Casimir inequalities for a spin-(1, ½) Heisenberg strip with two sites, two triangles and three squares per cell

Each cell n ∈ ℤ has spins aₙ and bₙ of lengths 1 and ½ (ħ = 1), and

H = Σₙ [4 (aₙ·bₙ + bₙ·aₙ₊₁ + bₙ·bₙ₊₂) + 3 aₙ·aₙ₊₁ − 4 aₙ·aₙ₊₂].

Bound the ground-state energy per cell, e, in exact rationals by adding angular momenta.

Bounds and percentage ranges are rounded outwards (lower ends down, upper ends up), but a fraction's decimal after ≈ is rounded to the nearest. The gap and percentages come from the printed bounds.

Averaged over n, let x = ⟨aₙ·bₙ + bₙ·aₙ₊₁⟩/2, y = ⟨aₙ·aₙ₊₁⟩, z = ⟨aₙ·aₙ₊₂⟩ and u = ⟨bₙ·bₙ₊₂⟩, so that e = 8x + 3y − 4z + 4u. A block here is two groups of spins, with one coupling inside each and one between them. The pairs in a group of total length A add up to [A(A + 1) − Σs(s + 1)]/2, and groups of lengths A ≥ B have a scalar product in [−B(A + 1), AB]. A block's lowest level, averaged over its images under the lattice's symmetries, is a linear inequality on the means, and a linear program combines these.

Single bonds give x ≥ −1, y ≥ −2, z ≤ 1 and u ≥ −3/4, so e ≥ −8 − 6 − 4 − 3 = −21.

Blocks of three spins:
- (a₁ + b₁ + a₂)² ≥ 3/4 (spin ½ or more) puts its three pairs' sum at or above (3/4 − 2×2 − 3/4)/2, so 2x + y ≥ −2 (the last optimum had −4).
- With a₁ + a₂ of length 0, 1 or 2, 4 b₁·(a₁ + a₂) + a₁·a₂ is at least 0 − 2 = −2, −4 − 1 = −5 or −6 + 1 = −5, so 8x + y ≥ −5 (was −10).
- b₃·(b₁ + b₅) ≥ −½×(1 + 1), so u ≥ −1/2 (was −3/4).
Then e = (8/3)(2x + y) + (1/3)(8x + y) − 4z + 4u ≥ −16/3 − 5/3 − 4 − 2 = −13. An optimal point is x = −1/2, y = −1, z = 1, u = −1/2. Such blocks of four, five or six gain nothing in x, y, z and u alone.

Bring in the uncoupled p = ⟨aₙ·bₙ₊₁ + bₙ·aₙ₊₂⟩/2, which must cancel in the end:
- With b₁ + a₂ of length ½ or 3/2, 3 (b₁ + a₂)·(a₁ + a₃ + b₃) + 7 b₁·a₂ is at least −21/4 − 7 = −49/4 or −63/4 + 7/2 = −49/4, so 10x + 6y + 3u + 6p ≥ −49/4.
- With a₁ + b₁ of length ½ or 3/2, −3 a₃·(a₁ + b₁) + 2 a₁·b₁ is at least −3/2 − 2 = −7/2 or −9/2 + 1 = −7/2, so 2x − 3z − 3p ≥ −7/2.
- With b₁ + b₃ of length 0 or 1, (b₁ + b₃)·(a₂ + a₃) + 3 b₁·b₃ is at least 0 − 9/4 = −9/4 or −3 + 3/4 = −9/4, so 2x + 3u + 2p ≥ −9/4.
Then e = (1/2)(10x + 6y + 3u + 6p) + (6/5)(2x − 3z − 3p) + (3/10)(2x + 3u + 2p) − (2/5)z + (8/5)u ≥ −49/8 − 21/5 − 27/40 − 2/5 − 4/5 = −61/5 = −12.2. An optimal point is x = −13/40, y = −6/5, z = 1, u = −1/2, p = −1/20.

Bring in the uncoupled q = ⟨aₙ·bₙ₊₂ + bₙ·aₙ₊₃⟩/2 and r = ⟨bₙ·bₙ₊₄⟩, which must cancel in the end:
- With a₁ + b₁ + a₃ + b₃ of length 0, 1, 2 or 3, 2 a₂·(a₁ + b₁ + a₃ + b₃) + a₁·b₁ + a₁·a₃ + a₁·b₃ + b₁·a₃ + b₁·b₃ + a₃·b₃ is at least 0 − 11/4 = −11/4, −4 − 7/4 = −23/4, −6 + 1/4 = −23/4 or −8 + 13/4 = −19/4, so 4x + 4y + z + u + 3p + q ≥ −23/4.
- With a₁ + b₁ + a₃ of length ½, 3/2 or 5/2, 5 a₂·(a₁ + b₁ + a₃) + 2 (a₁·b₁ + a₁·a₃ + b₁·a₃) is at least −5 − 4 = −9, −25/2 − 1 = −27/2 or −35/2 + 4 = −27/2, so 7x + 10y + 2z + 2p ≥ −27/2.
- With b₁ + a₃ + a₄ + b₅ of length 0, 1, 2 or 3, 4 b₃·(b₁ + a₃ + a₄ + b₅) + b₁·a₃ + b₁·a₄ + b₁·b₅ + a₃·a₄ + a₃·b₅ + a₄·b₅ is at least 0 − 11/4 = −11/4, −4 − 7/4 = −23/4, −6 + 1/4 = −23/4 or −8 + 13/4 = −19/4, so 8x + y + 8u + 2p + 2q + r ≥ −23/4.
- With a₃ + b₃ of length ½ or 3/2, −3 a₁·(a₃ + b₃) + 2 a₃·b₃ is at least −3/2 − 2 = −7/2 or −9/2 + 1 = −7/2, so 2x − 3z − 3q ≥ −7/2.
- b₁·b₅ ≤ ½×½, so r ≤ 1/4.
Then e = (28/101)(4x + 4y + z + u + 3p + q) + (72/505)(7x + 10y + 2z + 2p) + (47/101)(8x + y + 8u + 2p + 2q + r) + (1034/1515)(2x − 3z − 3p) + (122/303)(2x − 3z − 3q) − (132/101)z − (47/101)r ≥ −161/101 − 972/505 − 1081/404 − 3619/1515 − 427/303 − 132/101 − 47/404 = −1153/101 ≈ −11.4158. An optimal point is x = −43/202, y = −142/101, z = 1, u = −151/404, p = 5/202, q = 5/202, r = 1/4.

All two-group blocks of up to six among nine consecutive spins (ordered a₁, b₁, a₂, …), with 12 unknowns, give e ≥ −11.3208 from 11 inequalities, a separate certificate that is not printed. The uncoupled p, q and r were picked with hindsight, by trying subsets of the means in this program's certificate.

From above, take products of blocks in which two groups at full length are coupled to their least total spin. The projection theorem gives the moments, and a bond between blocks has their product. Periods of 1, 2, 3 and 4 cells were searched.
- Single spins, repeated every four cells: point a₁, b₁, b₂, a₃ up and a₂, b₃, a₄, b₄ down. Then x = (4×1/2 − 4×1/2)/8 = 0, y = −1, z = 1 and u = −1/4, so e ≤ −8.
- Pairs, repeated every four cells: couple b₁ with b₃ to a singlet, so that ⟨b₁·b₃⟩ = −3/4; likewise b₂ with b₄; point a₁, a₃ up and a₂, a₄ down. Then x = 0, y = −1, z = 1 and u = (−2×3/4 + 2×0)/4 = −3/8, so e ≤ −17/2 = −8.5.
- Up to four spins: nothing lower was found.

Numerically, weighted clusters of 10 spins certify e ≥ −10.495 (0.5 s for the best cluster tried), and a matrix-product state of bond dimension 32 certifies e ≤ −9.812 (3 s). The gap between the rational bounds −11.3208 (from all two-group blocks) and −17/2 is 2.82, about 29% of |e| ≈ 9.812. By the numerical bounds, the rational lower bound's own error is 29 to 54% of that gap.

The matrix-product state has x = −0.093, y = −1.268, z = 0.902, u = −0.414, p = 0.053, q = 0.030 and r = 0.158 (uncertified). Its excess over −1153/101, which includes its own error, is the sum of each inequality's slack times its multiplier:

inequality | slack | multiplier | product
4x + 4y + z + u + 3p + q ≥ −23/4 | 0.983 | 28/101 | 0.273
7x + 10y + 2z + 2p ≥ −27/2 | 2.079 | 72/505 | 0.296
8x + y + 8u + 2p + 2q + r ≥ −23/4 | 0.750 | 47/101 | 0.349
2x − 3z − 3p ≥ −7/2 | 0.449 | 1034/1515 | 0.306
2x − 3z − 3q ≥ −7/2 | 0.518 | 122/303 | 0.209
z ≤ 1 | 0.098 | 132/101 | 0.128
r ≤ 1/4 | 0.092 | 47/101 | 0.043

These products, from the rounded means, add up to 1.604.

With coupling J on the x and u bonds, e = 2Jx + 3y − 4z + Ju. Keep to coupled pairs. Other blocks then matter too:
- a₂·(a₁ + a₃) ≥ −1×(2 + 1), so y ≥ −3/2.
- b₃·(b₁ + a₃ + b₅) ≥ −½×(2 + 1), so x + 2u ≥ −3/2.

J | optimal x, y, z, u | e ≥
0 to 3 | −1/4, −3/2, 1, −1/2 | −17/2 − J
3 to 16 | −1/2, −1, 1, −1/2 | −7 − (3/2)J